Certified correlations of the spin-(1, ½) Heisenberg sawtooth chain

Each cell n ∈ ℤ has spins aₙ and bₙ of lengths 1 and ½ (ħ = 1), and

H = Σₙ [aₙ·bₙ + bₙ·aₙ₊₁ + 0.25 aₙ·aₙ₊₁].

Bound the mean of O = bₙ·bₙ₊₁, averaged over n, in every ground state, and then other correlations.

Bounds are rounded outwards (lower ones down, upper ones up). Widths come from the printed bounds.

The spectrum of O runs from −0.75 to 0.25. A matrix-product state of bond dimension χ = 32 has energy at most U = −1.246203 per cell. A ground state of H is a trial state for H + tΣₙO, so if that operator's energy is at least L(t), then t⟨O⟩ ≥ L(t) − U.

For t = 0.25, that operator is the sum of the translates of

K = 0.95 a₂·b₂ + 0.05 a₃·b₃ + 0.05 b₁·a₂ + 0.95 b₂·a₃ + 0.25 a₂·a₃ + 0.125 b₁·b₂ + 0.125 b₂·b₃.

The sectors of K begin at −1.2414 for total spin ½, −1.229 for 3/2, −1.170 for 5/2 and 1.3125 for 7/2. So ⟨O⟩ ≥ (−1.242 + 1.246203)/0.25 ≥ 0.016.

For t = −0.25, take

K = 0.56 a₁·b₁ + 0.42 a₂·b₂ + 0.02 a₃·b₃ + 0.52 b₁·a₂ + 0.48 b₂·a₃ + 0.15 a₁·a₂ + 0.1 a₂·a₃ − 0.3 b₁·b₂ + 0.05 b₂·b₃.

The lowest sectors of K begin at −1.288 for total spin ½, −1.2924 for 3/2 and −1.287 for 5/2. So ⟨O⟩ ≤ (−1.293 + 1.246203)/(−0.25) ≤ 0.188.

Averaged over translations, any state's density matrix on the consecutive sites b₁, a₂, b₂, a₃, b₃, a₄, b₄, a₅, b₅ (written b₁…b₅) has equal marginals on its first and last seven spins. Minimizing the energy over all such matrices, at round values of t picked with hindsight from the optimization below, gives:

t | L(t) | ⟨O⟩
−0.05 | −1.25435 | ≤ 0.1630
−0.02 | −1.249457 | ≤ 0.1627
−0.01 | −1.247838 | ≤ 0.1635
0.01 | −1.244613 | ≥ 0.1590
0.02 | −1.243008 | ≥ 0.1597
0.05 | −1.23823 | ≥ 0.1594

With t optimized for each side (in places only coarsely), and shown rounded, the interval closes as follows. Each row rests on separate certificates, which are not printed. At infinite t, H drops out, which leaves a bound on O alone, such as an end of its spectrum. Widths are fractions of the operator's spectral range.

best cluster tried of each length, by L(0) | L(0) | best t found (lower, upper) | ⟨O⟩ | width | time
a₁…b₂ | −1.25001 | 0.173, −∞ | −0.032 to 0.25 | 28% | 0.1 s
b₁…b₃ | −1.25001 | 0.32, −∞ | 0.034 to 0.25 | 22% | 0.1 s
a₁…b₃ | −1.24696 | 0.030, −0.098 | 0.104 to 0.175 | 7.1% | 0.3 s
a₁…a₄ | −1.24632 | 0.021, −0.055 | 0.152 to 0.164 | 1.2% | 1 s
a₁…b₄ | −1.246281 | 0.048, −0.049 | 0.1576 to 0.1632 | 0.56% | 1 s
b₁…b₅ | −1.246223 | 0.021, −0.027 | 0.1597 to 0.1627 | 0.30% | 15 s

Without any U, b₁…b₅ allows −0.468 to 0.25; with U = −0.74999 (χ = 1), −0.345 to 0.25; with U = −1.2448 (χ = 2), 0.132 to 0.174 (valid, but not optimal); with U = −1.24583 (χ = 4), 0.150 to 0.168 (valid, but not optimal).

The same method bounds other means. The last two columns, from the density matrix that gives L(0) and from the trial state, are uncertified.

operator | spectral range | proved on b₁…b₅ | width | at L(0) | trial state
aₙ·bₙ | 1.5 | −0.7274 to −0.7186 | 0.59% | −0.7230 | −0.7230
aₙ·aₙ₊₁ | 3 | 0.7940 to 0.8028 | 0.29% | 0.7988 | 0.7995
bₙ·bₙ₊₁ | 1 | 0.1597 to 0.1627 | 0.30% | 0.1612 | 0.1614
aₙ·bₙ₊₁ | 1.5 | −0.2515 to −0.2419 | 0.64% | −0.2468 | −0.2478
aₙ·aₙ₊₂ | 3 | 0.591 to 0.617 | 0.87% | 0.606 | 0.612
bₙ·bₙ₊₂ | 1 | 0.0732 to 0.0799 | 0.67% | 0.0761 | 0.0780
aₙ·bₙ₊₂ | 1.5 | −0.213 to −0.185 | 1.9% | −0.197 | −0.207
aₙ·aₙ₊₃ | 3 | 0.486 to 0.611 | 4.2% | 0.538 | 0.587
bₙ·bₙ₊₃ | 1 | 0.042 to 0.082 | 4.0% | 0.054 | 0.071

These averages over n have consequences. The spins aₙ and bₙ are entangled for at least some n, as −0.7186 < −0.5, the limit for separable states. The term 0.25 aₙ·aₙ₊₁ has a positive mean energy, at least 0.198.